Bounds on two electrons on five charges 3/2 (trigonal bipyramid, R = 1.5 bohr) carried over from other molecules

Two electrons move in the continuum around fixed point charges: X(1) and X(2) are the poles of a trigonal bipyramid with every edge R, and X(3), X(4) and X(5) go round its equator, where R = 1.5. In atomic units Ĥ = h₁ + h₂ + 1/r₁₂, with h = −∇²/2 − (3/2)/r_X(1) − (3/2)/r_X(2) − (3/2)/r_X(3) − (3/2)/r_X(4) − (3/2)/r_X(5). Energies omit the Coulomb energy among the centres, 9·(9/4)/1.5 + (9/4)/2.449 ≈ 14.419. The point group is D3h, with X(1) at (0, 0, 1.22) and X(3) at (0.87, 0, 0) and the others placed by symmetry. How well do certified results for other charges and sizes bound the energy E of its lowest singlet and triplet, with no new integral?

Bounds are rounded outwards (lower ones down, upper ones up), with L/κ and its weighted sum rounded down and the cost of missing charge up. Percentages come from the printed numbers.

Let another molecule have the certified lower bound L, and fit on some of these centres when enlarged κ times. Scaling gives κT − ΣZ/r + 1/r₁₂ ≥ L/κ with its charges Z, where T is the kinetic energy. Averaging over equivalent placings shares those charges out. From a library of solved molecules of comparable charge and size, a linear program picks some, with weights w that use no more repulsion than Ĥ has (Σw ≤ 1), and leave a share t = 1 − Σwκ ≥ 0 of T. If charges totalling z are missing once w is rounded down, they and tT are bounded like a hydrogenic atom, which costs z²/t for singlets and 5z²/(8t) for triplets. Then E is at least Σ wL/κ less that cost. Each row names a molecule, its charges and the centres that it is put on, and κ is the first two centres' distance here over that in the molecule (rounded up if irrational).

singlets of diatomics | L | κ | Z at X(1) | Z at X(3) | L/κ | w
Li₂⁴⁺ (3, 3) on X(3), X(4) | −11.539 | 1.5/2 = 0.75 | 0 | 2 | −15.386 | 0.75
C₂¹⁰⁺ (6, 6) on X(1), X(2) | −44.857 | 2.44949/1.25 ≈ 1.9596 | 6 | 0 | −22.891 | 0.089
C₂¹⁰⁺ (6, 6) on X(1), X(2) | −43.354 | 2.44949/1.5 ≈ 1.633 | 6 | 0 | −26.549 | 0.16
weighted sum |  | 0.9981844 | 1.494 | 1.5 | −17.8247 | 0.999

With z = 2·0.006 and t = 0.0018156, E ≥ −17.8247 − 0.0794 = −17.9041.

singlets of up to four centres | L | κ | Z at X(1) | Z at X(3) | L/κ | w
B₂⁸⁺ (5, 5) on X(1), X(2) | −34.558 | 2.44949/1 = 2.44949 | 5 | 0 | −14.109 | 0.15
He₄⁶⁺ (2, 2, 2, 2) on X(1), X(3), X(4), X(5) | −14.802 | 1.5/1.25 = 1.2 | 1 | 2 | −12.335 | 0.155
He₄⁶⁺ (2, 2, 2, 2) on X(1), X(3), X(4), X(5) | −10.481 | 1.5/2 = 0.75 | 1 | 2 | −13.975 | 0.594
weighted sum |  | 0.9989235 | 1.499 | 1.498 | −12.3295 | 0.899

With z = 2·0.001 + 3·0.002 and t = 0.0010765, E ≥ −12.3295 − 0.0595 = −12.3890.

singlets of up to five centres | L | κ | Z at X(1) | Z at X(3) | L/κ | w
H₅³⁺ (1, 1, 1, 1, 1) on X(1), X(2), X(3), X(4), X(5) | −5.086 | 2.44949/3.265986 ≈ 0.75 | 1 | 1 | −6.782 | 0.482
He₃H₂⁶⁺ (1, 1, 2, 2, 2) on X(1), X(2), X(3), X(4), X(5) | −19.672 | 2.44949/1.306395 ≈ 1.875 | 1 | 2 | −10.492 | 0.017
He₂H₃⁵⁺ (2, 2, 1, 1, 1) on X(1), X(2), X(3), X(4), X(5) | −13.114 | 2.44949/1.632993 ≈ 1.5 | 2 | 1 | −8.743 | 0.017
He₅⁸⁺ (2, 2, 2, 2, 2) on X(1), X(2), X(3), X(4), X(5) | −18.183 | 2.44949/2.041241 ≈ 1.2 | 2 | 2 | −15.153 | 0.482
weighted sum |  | 0.997275 | 1.497 | 1.497 | −10.8997 | 0.998

With z = 2·0.003 + 3·0.003 and t = 0.002725, E ≥ −10.8997 − 0.0826 = −10.9823. From above, the library's best singlet trial function for this shape, that of He₅⁸⁺ (2, 2, 2, 2, 2) on X(1), X(2), X(3), X(4), X(5), with κ = 1.2, has T ≤ 4.040, 1/r₁₂ ≤ 1.076 and Σ1/r ≥ 2.008 at X(1)/X(2) and 2.544 at X(3)/X(4)/X(5), so E ≤ 4.040/1.2² + (1.076 − 3·2.008 − 4.5·2.544)/1.2 ≤ −10.857.

triplets of diatomics | L | κ | Z at X(1) | Z at X(3) | L/κ | w
Li₂⁴⁺ (3, 3) on X(3), X(4) | −11.508 | 1.5/2 = 0.75 | 0 | 2 | −15.344 | 0.555
B₂⁸⁺ (5, 5) on X(3), X(4) | −34.001 | 1.5/1 = 1.5 | 0 | 10/3 | −22.668 | 0.117
C₂¹⁰⁺ (6, 6) on X(1), X(2) | −43.352 | 2.44949/1.5 ≈ 1.633 | 6 | 0 | −26.548 | 0.25
weighted sum |  | 1 | 1.5 | 1.5 | −17.8051 | 0.922

No charge is missing, so E ≥ −17.8051.

triplets of up to four centres | L | κ | Z at X(1) | Z at X(3) | L/κ | w
Li₂⁴⁺ (3, 3) on X(1), X(2) | −11.508 | 2.44949/2 ≈ 1.22475 | 3 | 0 | −9.397 | 0.25
He₄⁶⁺ (2, 2, 2, 2) on X(1), X(3), X(4), X(5) | −13.030 | 1.5/1.25 = 1.2 | 1 | 2 | −10.859 | 0.291
He₄⁶⁺ (2, 2, 2, 2) on X(1), X(3), X(4), X(5) | −9.861 | 1.5/2 = 0.75 | 1 | 2 | −13.148 | 0.458
weighted sum |  | 0.9988875 | 1.499 | 1.498 | −11.5311 | 0.999

With z = 2·0.001 + 3·0.002 and t = 0.0011125, E ≥ −11.5311 − 0.0360 = −11.5671.

triplets of up to five centres | L | κ | Z at X(1) | Z at X(3) | L/κ | w
H₅³⁺ (1, 1, 1, 1, 1) on X(1), X(2), X(3), X(4), X(5) | −6.098 | 2.44949/2.041241 ≈ 1.2 | 1 | 1 | −5.082 | 1/18
H₅³⁺ (1, 1, 1, 1, 1) on X(1), X(2), X(3), X(4), X(5) | −4.586 | 2.44949/3.265986 ≈ 0.75 | 1 | 1 | −6.115 | 4/9
He₅⁸⁺ (2, 2, 2, 2, 2) on X(1), X(2), X(3), X(4), X(5) | −16.543 | 2.44949/2.041241 ≈ 1.2 | 2 | 2 | −13.786 | 0.5
weighted sum |  | 1 | 1.5 | 1.5 | −9.8932 | 1

No charge is missing, so E ≥ −9.8932. From above, the library's best triplet trial function for this shape, that of He₅⁸⁺ (2, 2, 2, 2, 2) on X(1), X(2), X(3), X(4), X(5), with κ = 1.2, has T ≤ 5.189, 1/r₁₂ ≤ 0.749 and Σ1/r ≥ 2.429 at X(1)/X(2) and 2.126 at X(3)/X(4)/X(5), so E ≤ 5.189/1.2² + (0.749 − 3·2.429 − 4.5·2.126)/1.2 ≤ −9.817.

Solving this system directly shows the losses. In brackets is each bound's distance from the direct upper bound, relative to the ionization energy (the ion's ground energy, from a separate trial function, less this level's upper bound: −5.898 + 10.879 = 4.981 for ¹A₁′, −5.898 + 9.844 = 3.946 for ³A₂″):

spin | direct enclosure | direct, without electron repulsion | carried lower bounds | carried upper bound
singlet | [−10.8791690, −10.8791399] | −11.798 (18%) | −17.9041 (141%), −12.3890 (30%), −10.9823 (2.1%) | −10.857 (0.44%)
triplet | [−9.8441491, −9.8441258] | −10.465 (16%) | −17.8051 (202%), −11.5671 (44%), −9.8932 (1.2%) | −9.817 (0.69%)

The carried bounds alone put the triplet at least 0.9638 above the singlet.